Using the spin of an open shell in a 2-RDM bound: 7 electrons in 6 orbitals of the aminomethyl radical with its H3–C–N–H5 dihedral at 30°

The aminomethyl radical (CH₄N, SMILES [CH2]N), turned about its C–N bond so that the dihedral H3–C–N–H5 is 30° (from 41°). Bond lengths in Å: C–N 1.39; C–H3 1.07; N–H6 1.01. We keep 7 electrons in 6 localized ROHF/def2-SVP orbitals of the doublet, and freeze the other 10. Filled in the mean field: 1 = σ(N–H6), 2 = σ(C–H3), 3 = π(C–N). Half filled: 4 = π*(C–N). Empty: 5 = σ*(N–H6), 6 = σ*(C–H3).

H = Σ h_pq E_pq + ½ Σ (pq|rs)(E_pq E_rs − δ_qr E_ps), where E_pq = a_p†a_q + b_p†b_q, and a and b annihilate up and down electrons. Our bounds are for this finite model, defined by these rounded integrals, with h_pq = h_qp, (pq|rs) = (qp|rs) = (rs|pq) and all others zero. Repulsion integrals under 10 were replaced by their mean field. All energies are in millihartree.
h11 = −3318, h22 = −2866, h33 = −2986, h44 = −2453, h55 = −2264, h66 = −1973, h12 = 34, h13 = 49, h14 = 8, h15 = −388, h16 = −24, h23 = −24, h24 = −22, h25 = 7, h26 = −252, h34 = 71, h35 = 26, h46 = 23, h56 = −13
(11|11) = 763, (11|22) = 232, (11|33) = 514, (11|44) = 312, (11|55) = 676, (11|66) = 241, (22|22) = 708, (22|33) = 291, (22|44) = 449, (22|55) = 225, (22|66) = 642, (33|33) = 602, (33|44) = 372, (33|55) = 483, (33|66) = 296, (44|44) = 511, (44|55) = 295, (44|66) = 445, (55|55) = 663, (55|66) = 232, (66|66) = 639
(13|13) = 38, (14|14) = 11, (15|15) = 166, (24|24) = 38, (26|26) = 151, (34|34) = 72, (35|35) = 22, (46|46) = 25
(11|13) = −20, (11|14) = −39, (11|15) = 52, (11|16) = 31, (11|25) = −14, (11|26) = 36, (11|34) = −85, (11|35) = −13, (11|45) = 14, (11|46) = −11, (11|56) = 10, (22|13) = 12, (22|14) = 16, (22|15) = 34, (22|16) = −16, (22|25) = 22, (22|34) = 64, (22|45) = −13, (22|46) = 16, (33|13) = −21, (33|15) = 124, (33|16) = 13, (33|26) = 48, (33|34) = −92, (33|46) = −10, (33|56) = 13, (44|13) = 12, (44|14) = 14, (44|15) = 44, (44|24) = 22, (44|26) = 94, (44|34) = 62, (44|45) = −14, (55|13) = −15, (55|14) = −34, (55|15) = 19, (55|16) = 26, (55|25) = −15, (55|26) = 33, (55|34) = −79, (55|45) = 16, (55|46) = −11, (66|13) = 12, (66|14) = 16, (66|15) = 33, (66|16) = −16, (66|24) = −10, (66|25) = 19, (66|34) = 63, (66|45) = −13, (66|46) = 11
(13|14) = −12, (13|34) = 16, (13|35) = 23, (13|45) = −10, (15|34) = −35, (15|45) = −16, (15|56) = 12, (23|24) = 11, (24|26) = 12, (24|34) = 10, (24|46) = 22, (26|34) = 21, (26|46) = −13

How cheaply can we narrow the window on the energy E of the lowest doublet, and how much comes from its spin alone? The variational 2-RDM (two-electron reduced density matrix) lower bound, or bootstrap, is a semidefinite program. Its unknowns are the one- and two-body moments (expectation values), and it minimizes ⟨H⟩ under conditions that the true state meets. The moments that it finds, the minimizer, need not be those of any state. They can be taken real, and averaged over spin rotations. For an open shell, averaging over rotations makes the program smaller but the bound weaker. We start with the sum rules ⟨N⟩ = 7, ⟨E_pq N⟩ = 7⟨E_pq⟩ and ⟨S²⟩ = ¾, and with ⟨O†O⟩ ≥ 0 for every O that removes two electrons (the P condition), adds two (Q) or moves one (G). Our plan from the start is to take the state with Sz = S in place of the average over rotations. In the first step we compare that with some cheap conditions, and then we set a target for the gap. At each later step we try further conditions, going on to larger ones, up to a limit, if none gains much. We shortlist them by their results, and from that list keep the cheapest that meets the target, or else the cheapest that gains at least three quarters as much as the best.

For orbital 1, say, α1 = a1†a1, β1 = b1†b1, α1′ = 1 − α1, n1 = E11, m1 = 2 − n1, q1 = n1 − 1, S1 is its spin, and z1, s1 and d1 project on zero, single and double occupation. A configuration lists the number of electrons in each orbital. The upper bound comes from a trial state, here the lowest doublet eigenvector, at −12534.352. Its main configurations, with their weights rounded down, are 222100 98.1%, 022120 0.75%, 202102 0.70%, 212101 0.13%, 121210 0.10%, 211201 0.03%. Numbers are computed in floating point unless they are called proved. Proved bounds are rounded outwards. Unproved energies and gains can be off by 1 in their last digit, as we round them so that they add up. Working uses the printed numbers, an expectation value given without working uses the unrounded moments, and a 0 may be a small number rounded.

Step 1. P, Q and G give −12536.334, which leaves a gap of 1.982. We show a few of the moments, rounded, in units of 10⁻⁵. We mostly pick ones that differ a lot from the trial state's, or that a test below depends on.
moment | meaning | trial state | minimizer
m2n5 | holes in σ(C–H3) times electrons in σ*(N–H6) | 30 | 2116
m2n6 | holes in σ(C–H3) times electrons in σ*(C–H3) | 3077 | 3552
n5n6 | electrons in σ*(N–H6) times electrons in σ*(C–H3) | 29 | 2051
S1·S4 | spin correlation of σ(N–H6) and π*(C–N) | 0 | 130
S2·S4 | spin correlation of σ(C–H3) and π*(C–N) | −73 | 55
E62 | an electron from σ(C–H3) to σ*(C–H3) | 65 | −15
E42E64 | electrons from σ(C–H3) to π*(C–N) and from π*(C–N) to σ*(C–H3) | −4973 | −7639
Against the trial state, the minimizer changes the terms of H that move no electrons by +2.55. Among the others, it saves most on moving an electron from σ(C–H3) to σ*(C–H3) (−1.22), then a pair from σ(C–H3) to σ*(C–H3) (−0.83), then two electrons from σ(C–H3) and π(C–N) to π*(C–N) and σ*(C–H3) (−0.82).

In this step we search separately for inequalities that involve the total spin, and reserve up to two numbered tests for them, even if other kinds of test promise more. To find the other numbered tests, we scan thousands of simple inequalities and equations at the minimizer, and pick a few that it breaks, favouring short ones with a large estimated gain.

(1) While π*(C–N) holds one electron, the other orbitals have spin 0 or 1, to make ½ in all. Then S4·S = ½(S² + S4² − (S − S4)²) is ¾ or −¼. So S4·S ≤ ¾ s4.
⟨S4·S⟩ = ⟨¾ s4 + S1·S4 + S2·S4 + S3·S4 + S4·S5 + S4·S6⟩ = ¾(99764) + 130 + 55 + (−28) + (−128) + 21 = 74873
⟨¾ s4 − S4·S⟩ = ¾(99764) − 74873 = −50, which is impossible. The trial state gives 141.

(2) An odd number of electrons in σ(C–H3), π(C–N) and σ*(C–H3) leaves a net spin. With Y = m2 − m3 − n6 + 1 and T = S2 + S3 + S6, Y + 2Tz is odd, so its square is at least 1, and averaging over rotations gives 3Y² + 4T² ≥ 3.
⟨Y²⟩ = ⟨1 + 3 m2 − m3 − n6 + 2 z2 + 2 z3 + 2 d6 − 2 m2m3 − 2 m2n6 + 2 m3n6⟩ = 100000 + 3(1782) − 284 − 1826 + 2(867) + 2(48) + 2(898) − 2(197) − 2(3552) + 2(176) = 99716
⟨T²⟩ = ⟨¾ s2 + ¾ s3 + ¾ s6 + 2 S2·S3 + 2 S2·S6 + 2 S3·S6⟩ = ¾(49) + ¾(187) + ¾(30) + 2(−33) + 2(−2) + 2(−30) = 69.5
⟨3Y² + 4T² − 3⟩ = 3(99716) + 4(69.5) − 300000 = −574, which is impossible. The trial state gives 1243.

Erdahl's T2 condition is ⟨O†O + OO†⟩ ≥ 0 for any sum O of products of a creator followed by two annihilators. The three-body terms cancel.
(3) This tests the amplitude for moving an electron from σ(C–H3) to σ*(C–H3) with the T2 operators u = a4†a2a6, v = b4†a2b2 and w = b4†a6b6, writing (u,v) for ⟨u†v + vu†⟩.
(u,u) = ⟨α2α4′α6 + α2′α4α6′⟩ = ⟨¼ m2 + ¼ n6 + ¼ m2q4 − ¼ m2n6 − ¼ q4n6 − ⅓ S2·S4 + ⅓ S2·S6 − ⅓ S4·S6⟩ = ¼(1782) + ¼(1826) + ¼(−75) − ¼(3552) − ¼(−111) − ⅓(55) + ⅓(−2) − ⅓(21) = −3, which is already impossible
(v,v) = ⟨α2β2β4′ + α2′β2′β4⟩ = ⟨½ − ½ m2 − ½ q4 + z2 + ½ m2q4⟩ = 50000 − ½(1782) − ½(167) + 867 + ½(−75) = 49855
(w,w) = ⟨β4′α6β6 + β4α6′β6′⟩ = ⟨½ + ½ q4 − ½ n6 + d6 − ½ q4n6⟩ = 50000 + ½(167) − ½(1826) + 898 − ½(−111) = 50124
(u,v) = ⟨a6†b4†b2a4⟩ = ⟨⅙ E62 + ⅙ E62q4 + ⅓ E42E64⟩ = ⅙(−15) + ⅙(−59) + ⅓(−7639) ≈ −2559
(u,w) = ⟨−a4†b6†b4a2⟩ = ⟨−⅙ E62 − ⅙ E62q4 − ⅓ E42E64⟩ = −⅙(−15) − ⅙(−59) − ⅓(−7639) ≈ 2559
(v,w) = ⟨a6†b6†b2a2⟩ = ⟨½ E62²⟩ = ½(−17373) = −8686.5
For O = 20u + v − w, (O,O) = 400(−3) + 49855 + 50124 + 40(−2559) − 40(2559) − 2(−8686.5) = −88568, which is impossible. The trial state gives 26934.

T1 is like T2, but for products of three annihilators. T2′ extends T2 by letting each of its two squares add its own single annihilators, on any of the same orbitals, to O. Braces limit O to some orbitals. Three sets in braces give the orbitals for each of O's three factors. We can ask that a few orbitals have a positive reduced density matrix, with only the electron numbers and spins that the other orbitals can complete. Its higher moments are new unknowns, shared with any other condition on those orbitals.
A condition's cost is its number of Lagrange multipliers: one for an equation or inequality, and r(r + 1)/2 for each spin block with r rows, which makes 2034 for P, Q and G. Its least eigenvalue is that of its matrix at the current minimizer, in the moments' units, with a row for each distinct product of operators. Its gain is the rise in the bound when we add it and solve again. A density matrix has a row for each allowed state. Higher moments are chosen to make the least eigenvalue as large as possible, even where kept conditions share them.
Instead of averaging over rotations, we can take the member |ψ⟩ of the multiplet with Sz = S. Its up and down moments are then separate unknowns, the sum rules say that N↑ − 4, N↓ − 3 and S₊ = Σ a_p†b_p annihilate it, and each block has one change in Sz instead of one spin.
To search for good orbitals for a type of condition, we estimate the gains of many choices, solve with up to three of the most promising, and list the best. Other candidates may just take the orbitals of a numbered test. In all we solve with 16 conditions, and list 9.
condition | cost | least eigenvalue | gain
(1) for every choice of orbitals | 6 | – | 0.023
T2 on {4}†{2,6}{2,6} | 11 | −362 | 0.522
(2) for every choice of orbitals | 60 | – | 0.045
T2′ on {1,5} | 81 | −8.8 | 0.016
T1 on {2,6}{2,6}{1,3,4} | 84 | −388 | 1.074
density matrix of {2,3,6} | 104 | −1.8 | 0.053
T1 on {2,3,4,6} | 220 | −408 | 1.174
T2 on {2,4,6} | 423 | −514 | 1.272
P, Q and G for Sz = S | 5772 | – | 1.634
Taking Sz = S gains most in this table, but we put a low cap on the others' cost. Adding all of T1 instead would gain 1.601 at a cost of 2695. As planned, we take Sz = S from now on, and the gap falls to 0.348. We set a target of 0.03.

Step 2.
moment | meaning | trial state | minimizer
m2n5 | holes in σ(C–H3) times electrons in σ*(N–H6) | 30 | 2258
n5n6 | electrons in σ*(N–H6) times electrons in σ*(C–H3) | 29 | 2246
α4 − β4 | spin density of π*(C–N) | 99615 | 99593
α6 − β6 | spin density of σ*(C–H3) | 106 | 117
E51E43 | electrons from σ(N–H6) to σ*(N–H6) and from π(C–N) to π*(C–N) | 4601 | 4920

The negative eigenvalues of the whole T1 matrix, over spin orbitals, add up to −3514 in those units, with most weight on products of the orbitals 255 (18%), 116 (16%), 225 (14%) and 166 (14%). Those of T2 add up to −23730, led by 1†25 (10%), 5†16 (10%), 6†25 (9%) and 2†16 (9%).

(4) X = β1′ + β3′ + α6 − α2′ − β5 takes integer values, so X(X − 1) ≥ 0.
⟨½X(X − 1)⟩ = ⟨α2′ + β5 − β1′α2′ + β1′β3′ − β1′β5 + β1′α6 − α2′β3′ + α2′β5 − α2′α6 − β3′β5 + β3′α6 − β5α6⟩ = 781 + 865 − 545 + 66 − 848 + 582 − 57 + 551 − 780 − 95 + 57 − 601 = −24, which is impossible. The trial state gives 1.3.

(5) In a doublet, the spins of π(C–N) and π*(C–N) are correlated equally along every axis, since 3 S3z S4z − S3·S4 has spin 2, which can't couple ½ to ½.
⟨3 S3z S4z − S3·S4⟩ = ⟨−½ α3′α4 + ½ β3′α4 + ½ α3′β4 + a3†b4†b3a4 − ½ β3′β4⟩ = −½(30) + ½(167) + ½(10) + 4 − ½(188) = −16.5, which is impossible.

Spin-resolved P, Q and G count only the part of O|ψ⟩ whose spin equals its Sz = M ≥ 0. With O′ = [S₊, O] and O″ = [S₊, O′], its squared norm is ⟨O†O⟩ − ⟨O′†O′⟩/(2M + 2) + ⟨O″†O″⟩/(2(2M + 2)(2M + 3)). The quadrupole sum rules say that all two-body operators of spin 2 have zero expectation in a doublet. The Brillouin conditions are ⟨[H, E_pq]⟩ = 0, which holds in any eigenstate.
We solve with 14 conditions, and list 10.
condition | cost | least eigenvalue | gain
(4) alone | 1 | – | 0.021
Brillouin conditions | 15 | – | 0.000
T2 on {3,4} | 116 | −13 | 0.012
quadrupole sum rules | 120 | – | 0.053
T1 on {1,5}{1,3,4}{1,3,5} | 440 | −26 | 0.089
T1 on {2,3,4,6} | 620 | −30 | 0.108
T2 on {4,5}†{1,3}{5,6} | 672 | −27 | 0.042
spin-resolved P | 786 | −8.7 | 0.002
spin-resolved Q | 786 | −27 | 0.009
spin-resolved G | 3294 | −68 | 0.088
Nothing comes from the Brillouin conditions, since P, Q and G are the same in any orbitals, so that no rotation of the minimizer can lower its energy. We keep T1 on {1,5}{1,3,4}{1,3,5}, and the gap falls to 0.259.

Step 3.
moment | meaning | trial state | minimizer
m2n5 | holes in σ(C–H3) times electrons in σ*(N–H6) | 30 | 1958
α3 − β3 | spin density of π(C–N) | 157 | 149
α5 − β5 | spin density of σ*(N–H6) | 4 | 17
S3·S4 | spin correlation of π(C–N) and π*(C–N) | −1 | −13
E62² | a pair from σ(C–H3) to σ*(C–H3) | −16820 | −16906

The negative eigenvalues of T1 add up to −2304, led by 255 (15%), 116 (12%), 225 (10%) and 166 (10%). Those of T2 add up to −16528, led by 1†25 (8%), 5†16 (8%), 6†25 (6%) and 2†16 (6%).

(6) In a doublet, the spins of σ(C–H3) and σ*(C–H3) are correlated equally along every axis, since 3 S2z S6z − S2·S6 has spin 2, which can't couple ½ to ½.
⟨3 S2z S6z − S2·S6⟩ = ⟨−½ α2′α6 + ½ β2′α6 + ½ α2′β6 + a2†b6†b2a6 − ½ β2′β6⟩ = −½(777) + ½(839) + ½(722) + (−5) − ½(784) = −5, which is impossible.

(7) X = α3′ + β4 − β3′ takes integer values, so X(X − 1) ≥ 0.
⟨½X(X − 1)⟩ = ⟨β3′ − α3′β3′ + α3′β4 − β3′β4⟩ = 175 − 21 + 7 − 174 = −13, which is impossible. The trial state gives 0.6.

We solve with 16 conditions, and list 12.
condition | cost | least eigenvalue | gain
(7) alone | 1 | – | 0.018
Brillouin conditions | 15 | – | 0.001
(7) for every choice of orbitals | 30 | – | 0.018
T2 on {3,4} | 116 | −14 | 0.018
quadrupole sum rules | 120 | – | 0.049
T2 on {1,2,6}†{1,5}{1,5} | 252 | −165 | 0.012
density matrices of all pairs | 390 | – | 0.019
T1 on {1,6}{1,2,5}{2,5,6} | 526 | −213 | 0.033
T1 on {2,3,4,6} | 620 | −33 | 0.066
spin-resolved Q | 786 | −12 | 0.007
spin-resolved P | 786 | −12 | 0.003
spin-resolved G | 3294 | −66 | 0.092
The last addition has raised the gain of T2 on {3,4} from 0.012 to 0.018. We keep spin-resolved G, and the gap falls to 0.167.

Step 4.
moment | meaning | trial state | minimizer
m1n6 | holes in σ(N–H6) times electrons in σ*(C–H3) | 28 | 1849
m2n5 | holes in σ(C–H3) times electrons in σ*(N–H6) | 30 | 1903
n5n6 | electrons in σ*(N–H6) times electrons in σ*(C–H3) | 29 | 1899
α4 − β4 | spin density of π*(C–N) | 99615 | 99595
α5 − β5 | spin density of σ*(N–H6) | 4 | 10
Against the trial state, the minimizer changes the terms of H that move no electrons by +0.413. Among the others, it saves most on moving a pair from σ(C–H3) to σ*(C–H3) (−0.101), then a pair from σ(N–H6) to σ*(N–H6) (−0.097), then two electrons from σ(N–H6) and π(C–N) to π*(C–N) and σ*(N–H6) (−0.083).

The negative eigenvalues of T1 add up to −1648, led by 255 (19%), 116 (15%), 166 (12%) and 225 (12%). Those of T2 add up to −12980, led by 1†25 (9%), 5†16 (9%), 2†16 (6%) and 6†25 (6%).

(8) This tests the amplitude for moving an electron from σ(N–H6) to σ*(C–H3) with the T1 operators u = a1b1b5, v = b1b5a6 and w = a3b3b5.
(u,u) = ⟨α1β1β5 + α1′β1′β5′⟩ = ⟨β5 + α1′β1′ − α1′β5 − β1′β5⟩ = 859 + 768 − 769 − 841 = 17
(v,v) = ⟨β1β5α6 + β1′β5′α6′⟩ = ⟨β1′ − β1′β5 − β1′α6 + β5α6⟩ = 842 − 841 − 501 + 509 = 9
(w,w) = ⟨α3β3β5 + α3′β3′β5′⟩ = ⟨β5 + α3′β3′ − α3′β5 − β3′β5⟩ = 859 + 18 − 19 − 81 = 777
(u,v) = ⟨−a6†a1β1′ + a6†a1β5⟩ = −10 + (−18) = −28
(u,w) = ⟨a3†b3†b1a1⟩ = 114
(v,w) = ⟨a6†b1†b3a3⟩ = 3
For O = 6u + 5v − w, (O,O) = 36(17) + 25(9) + 777 + 60(−28) − 12(114) − 10(3) = −1464, which is impossible. The trial state gives 62.

(9) This tests the amplitude for moving an electron from σ(N–H6) to σ*(C–H3) with the T2 operators u = a1†b1b5 and v = a6†b1b5.
(u,u) = ⟨α1′β1β5 + α1β1′β5′⟩ = ⟨β1′ − α1′β1′ + α1′β5 − β1′β5⟩ = 842 − 768 + 769 − 841 = 2
(v,v) = ⟨β1β5α6′ + β1′β5′α6⟩ = ⟨β5 − β1′β5 + β1′α6 − β5α6⟩ = 859 − 841 + 501 − 509 = 10
(u,v) = ⟨a6†a1β1′ − a6†a1β5⟩ = 10 − (−18) = 28
For O = 3u − 2v, (O,O) = 9(2) + 4(10) − 12(28) = −278, which is impossible. The trial state gives 72. Mixing in 278/350 ≈ 79% of the trial state would repair it, so alone it can close at most that much of the gap.

We solve with 16 conditions, and list 12.
condition | cost | least eigenvalue | gain
(9) alone | 1 | – | 0.007
(8) alone | 1 | – | 0.006
Brillouin conditions | 15 | – | 0.001
T2 on {3,4} | 116 | −2.0 | 0.002
quadrupole sum rules | 120 | – | 0.019
density matrix of {1,5,6} | 218 | – | 0.047
T1 on {1,2,4,6} | 620 | −131 | 0.020
T1 on {2,3,4,6} | 620 | −14 | 0.014
T1 on {1,2,5,6} | 620 | −170 | 0.021
spin-resolved P | 786 | −4.4 | 0.001
spin-resolved Q | 786 | −2.5 | 0.004
T2 on {1,5,6}†{1,5}{5,6} | 1020 | −331 | 0.024
The last addition has cut the gain of T2 on {3,4} from 0.018 to 0.002. We keep the density matrix of {1,5,6}, and the gap falls to 0.120.

Step 5.
moment | meaning | trial state | minimizer
m2n5 | holes in σ(C–H3) times electrons in σ*(N–H6) | 30 | 339
m2q4 | holes in σ(C–H3) times excess electrons in π*(C–N) | 46 | 86
α4 − β4 | spin density of π*(C–N) | 99615 | 99594
α5 − β5 | spin density of σ*(N–H6) | 4 | 11
S3·S4 | spin correlation of π(C–N) and π*(C–N) | −1 | −5

The negative eigenvalues of T1 add up to −521, led by 246 (15%), 135 (12%), 145 (8%) and 124 (7%). Those of T2 add up to −2379, led by 4†15 (4%), 4†26 (4%), 5†15 (4%) and 6†26 (3%).

(10) This tests the amplitude for moving two electrons from σ(C–H3) and π*(C–N) to π(C–N) and σ*(C–H3) with the T2 operators u = a3†b3b4, v = a2†b2b3 and w = a6†b2b4.
(u,u) = ⟨α3′β3β4 + α3β3′β4′⟩ = ⟨β3′ − α3′β3′ + α3′β4 − β3′β4⟩ = 184 − 18 + 3 − 170 = −1, which is already impossible
(v,v) = ⟨α2′β2β3 + α2β2′β3′⟩ = ⟨α2′ − α2′β2′ − α2′β3′ + β2′β3′⟩ = 772 − 725 − 53 + 52 = 46
(w,w) = ⟨β2β4α6′ + β2′β4′α6⟩ = ⟨β4 − β2′β4 + β2′α6 − β4α6⟩ = 272 − 150 + 832 − 148 = 806
(u,v) = ⟨a2†b4†b2a3⟩ = −3
(u,w) = ⟨−a6†b3†b2a3⟩ = −20
(v,w) = ⟨−a6†b3†b4a2⟩ = −141
For O = 18u + 4v + w, (O,O) = 324(−1) + 16(46) + 806 + 144(−3) + 36(−20) + 8(−141) = −1062, which is impossible. The trial state gives 713. So alone it can close at most 1062/1775 ≈ 60% of the gap.

(11) This tests the amplitude for moving an electron from σ(N–H6) to σ*(C–H3) with the T1 operators u = b2b4b6, v = b1b2b4 and w = b2b3b5.
(u,u) = ⟨β2β4β6 + β2′β4′β6′⟩ = ⟨β2′ − β2′β4 − β2′β6 + β4β6⟩ = 880 − 150 − 773 + 45 = 2
(v,v) = ⟨β1β2β4 + β1′β2′β4′⟩ = ⟨β4 + β1′β2′ − β1′β4 − β2′β4⟩ = 272 + 92 − 87 − 150 = 127
(w,w) = ⟨β2β3β5 + β2′β3′β5′⟩ = ⟨β5 + β2′β3′ − β2′β5 − β3′β5⟩ = 857 + 52 − 100 − 82 = 727
(u,v) = ⟨−b6†b1β2′ + b6†b1β4⟩ = −(−3) + 25 = 28
(u,w) = ⟨b4†b6†b5b3⟩ = 0
(v,w) = ⟨−b3†b5†b4b1⟩ = −212
For O = 12u − 4v − w, (O,O) = 144(2) + 16(127) + 727 − 96(28) − 24(0) + 8(−212) = −1337, which is impossible. The trial state gives 633.

We solve with 30 conditions, and list 12. From a long list like this one we also drop some at random, but never the best of all.
condition | cost | least eigenvalue | gain
(10) alone | 1 | – | 0.002
(11) with any coefficients | 6 | −9.2 | 0.002
(10) with any coefficients | 6 | −3.3 | 0.003
quadrupole sum rules | 120 | – | 0.016
spin-resolved Q | 786 | −3.2 | 0.003
spin-resolved P | 786 | −2.4 | 0.001
T1 on {1,5}{3,4}{1,3,5,6} | 1002 | −20 | 0.017
T2 on {1,5,6}†{1,5}{5,6} | 1020 | 0.28 | 0.000
T1 on {1,3,4,5,6} | 2660 | −34 | 0.027
T2 on {1,2,3,4,5,6}†{2,6}{2,4,6} | 4764 | −26 | 0.022
all of T1 | 8610 | −57 | 0.074
T2 on {1,2,3,4,5,6}†{2,4,6}{1,2,4,6} | 17334 | −34 | 0.043
We keep all of T1, and the gap falls to 0.046.

Step 6. The unit is now 10⁻⁶.
moment | meaning | trial state | minimizer
m2n5 | holes in σ(C–H3) times electrons in σ*(N–H6) | 303 | 2654
n5n6 | electrons in σ*(N–H6) times electrons in σ*(C–H3) | 285 | 2626
α2 − β2 | spin density of σ(C–H3) | 1043 | 1070
α4 − β4 | spin density of π*(C–N) | 996150 | 996070
E51E43 | electrons from σ(N–H6) to σ*(N–H6) and from π(C–N) to π*(C–N) | 46009 | 46715

The negative eigenvalues of T2 add up to −3311, led by 6†26 (9%), 5†15 (8%), 1†15 (6%) and 2†26 (6%).

(12) In a doublet, the spins of σ(C–H3) and π(C–N) are correlated equally along every axis, since S2·S3 − 3 S2z S3z has spin 2, which can't couple ½ to ½.
⟨S2·S3 − 3 S2z S3z⟩ = ⟨−½ α2′α3′ + ½ β2′α3′ + ½ α2′β3′ − a2†b3†b2a3 − ½ β2′β3′⟩ = −½(52) + ½(65) + ½(333) − (−4) − ½(368) = −7, which is impossible.

condition | cost | least eigenvalue | gain
quadrupole sum rules | 120 | – | 0.007
spin-resolved Q | 786 | −19 | 0.002
spin-resolved P | 786 | −0.29 | 0.000
density matrices of {1,3,4}, {2,3,4}, {2,4,6} and {3,4,5} | 872 | – | 0.008
T2 on {1,3,4,5} | 8432 | −37 | 0.007
T2 on {1,2,3,4,5,6}†{2,4,6}{1,2,4,6} | 17334 | −88 | 0.011
T2 on {1,3,4,5,6}†{1,5}{1,2,3,4,5,6} | 23240 | −108 | 0.026
T2 on {1,2,3,4,5} | 33350 | −121 | 0.022
We keep T2 on {1,3,4,5,6}†{1,5}{1,2,3,4,5,6}, and the gap falls to 0.020.

That meets the target. All three spin-resolved conditions and the quadrupole sum rules, in place of our additions, would leave 0.232. Leaving out each addition in turn would lose 0.000, 0.004, 0.000, 0.035 and 0.026. So spin-resolved G, the costliest that the target can spare, could now be dropped, which would save 3294 and leave a gap of 0.024. For comparison, P, Q and G for Sz = S would leave 0.077 with all of T1 at a cost of 8610, or 0.001 with all of T2′ at a cost of 109632.

For the conditions that we kept, the Lagrange multipliers write H as a constant plus terms with nonnegative expectation values (a sum-of-squares certificate, too long to print). Rounding them and the trial state, checking in exact arithmetic and rounding the result outwards proves −12534.372 ≤ E ≤ −12534.352.
Evaluating the certificate in the trial state shows where the remaining gap is, rounded so as to add up: 0.002 in Q, 0.007 in spin-resolved G, 0.005 in all of T1 and 0.006 in T2 on {1,3,4,5,6}†{1,5}{1,2,3,4,5,6}. The other conditions have under 0.001 each.